An exciton in an anisotropic sheet

The reduced masses along x and y are 1 and 3. In effective atomic units H = ½p_x² + (1/6)p_y² − 1/r. Enclose E, the third level with even parity under x → −x and even parity under y → −y, in the 2D continuum.

Bounds are rounded outwards (lower ones down, upper ones up). Gaps and percentages come from the printed numbers.

Lowering every inverse mass to 1/3 leaves a Coulomb level with n = 5/2, so E ≥ −1/(2·(1/3)·2.5²) ≥ −0.2400.

To prove E ≥ ε, show that H − ε has at most two negative eigenvalues. For a share t of the kinetic energy, write H − ε = [t(p² + λ²)/2 − 1/r] + W. The bracket is diagonal in the Sturmians, which are Coulomb functions with the common exponent λ and ⟨1/r⟩ = 1. Its entries are tλn − 1, with n = radial nodes + |m| + ½, so only the first few are negative. W is a sum of squares ‖Xψ‖². Projecting each Xψ on a few Sturmians can only lower it, and leaves a finite matrix (Bazley–Fox).

Take t = 0.33, λ = 1.25 and ε = −0.2579, so that W = 0.335p_x² + (1/600)p_y² + 0.0000875. Drop the last term, which is positive. Let c₁ to c₆ be ψ's coefficients on (n, abs(m)) = (1/2, 0), (3/2, 0), (5/2, 0), (5/2, 2), (7/2, 0), (7/2, 2). The bracket is nonnegative on all others, and on these it gives
  −0.79375c₁² − 0.38125c₂² + 0.03125c₃² + 0.03125c₄² + 0.44375c₅² + 0.44375c₆².
Projected on n ≤ 5/2, the term in p_x² adds
  0.08724(c₁ + (3/5)c₂ − c₃ − √3 c₄ − (3/5)c₅ − (√15/5)c₆)²
  + 0.1256(c₂ − c₅ − (√15/3)c₆)².
The term in p_y² adds
  4.340e-4(c₁ + (3/5)c₂ − c₃ + √3 c₄ − (3/5)c₅ + (√15/5)c₆)²
  + 6.250e-4(c₂ − c₅ + (√15/3)c₆)².
The sum has the diagonal −0.706, −0.223, 0.119, 0.294, 0.602, 0.707. Eliminating c₆ down to c₁ gives the pivots 0.707, 0.544, 0.269, 0.042, −0.308, −0.786. With only two negative pivots, E ≥ −0.2579.

Now every square is projected on n ≤ N + 1 and abs(m) ≤ max abs(m) + 1. The upper bound is Rayleigh–Ritz's on n ≤ N, with its own λ, and both are checked in interval arithmetic.
N | max abs(m) | functions | λ | t | lower | upper | gap/binding | seconds, given λ
5/2 | 2 | 4 | 1.1 | 0.33 | −0.200 | −0.137 | 0.39 | 0.04
9/2 | 4 | 9 | 1.1 | 0.3 | −0.190 | −0.1550 | 0.22 | 0.03
13/2 | 6 | 16 | 1.1 | 0.29 | −0.179 | −0.1601 | 0.12 | 0.04
19/2 | 9 | 30 | 1.1 | 0.28 | −0.1709 | −0.16193 | 0.055 | 0.04
27/2 | 10 | 54 | 1.1 | 0.27 | −0.1669 | −0.16236 | 0.028 | 0.04
39/2 | 12 | 98 | 1.1 | 0.27 | −0.1646 | −0.16247 | 0.013 | 0.08
55/2 | 15 | 168 | 1.1 | 0.27 | −0.16352 | −0.16251 | 0.0062 | 0.1
79/2 | 19 | 310 | 1.1 | 0.26 | −0.16304 | −0.16252 | 0.0032 | 0.2
111/2 | 24 | 572 | 1.1 | 0.26 | −0.16279 | −0.16252 | 0.0017 | 0.7
The binding energy obeys 0.16252 ≤ −E ≤ 0.16279, and relative gaps use its lower end. The earlier lower bounds fall short of the best upper one by 48% (heaviest mass) and 59% (the worked projection).

At N = 79/2 and ε = −0.16304, W = 0.37p_x² + (11/300)p_y² + 0.00574. Without the term in p_x², the bound is −0.29; without p_y², the bound is −0.192.

Keeping only the lowest angular momenta, at N = 79/2 and the same λ, with t searched afresh:
max abs(m) | its weight in ψ at N = 111/2 (uncertified) | lower | upper
0 | 0.56260 | −0.194 | −0.119
2 | 0.40763 | −0.1663 | −0.1559
4 | 0.02825 | −0.16325 | −0.16199
6 | 0.00145 | −0.16305 | −0.16248
8 | 6.9e-5 | −0.16304 | −0.16251

The best Ritz function's moments (uncertified) are ⟨1/r⟩ ≈ 0.325, ⟨x²⟩ ≈ 6.18, ⟨y²⟩ ≈ 15.4, ⟨p_x²⟩ ≈ 0.113 and ⟨p_y²⟩ ≈ 0.635.

Other levels, bounded the same way:
sector | level | lower | upper | level − E ≥ | ≤
even in x, odd in y | 1 | −0.48748 | −0.48746 | −0.32496 | −0.32467
odd in x, even in y | 1 | −0.28230 | −0.28229 | −0.11978 | −0.11950
odd in x, odd in y | 1 | −0.13093 | −0.13092 | 0.03159 | 0.03187
even in x, even in y | 1 | −3.3644 | −3.3629 | −3.2019 | −3.2001

Varying the mass along y:
mass along y | binding at least | at most
0.9 | 0.07705 | 0.07707
2.1 | 0.12893 | 0.12911
3 | 0.16252 | 0.16279
4.2 | 0.20244 | 0.20298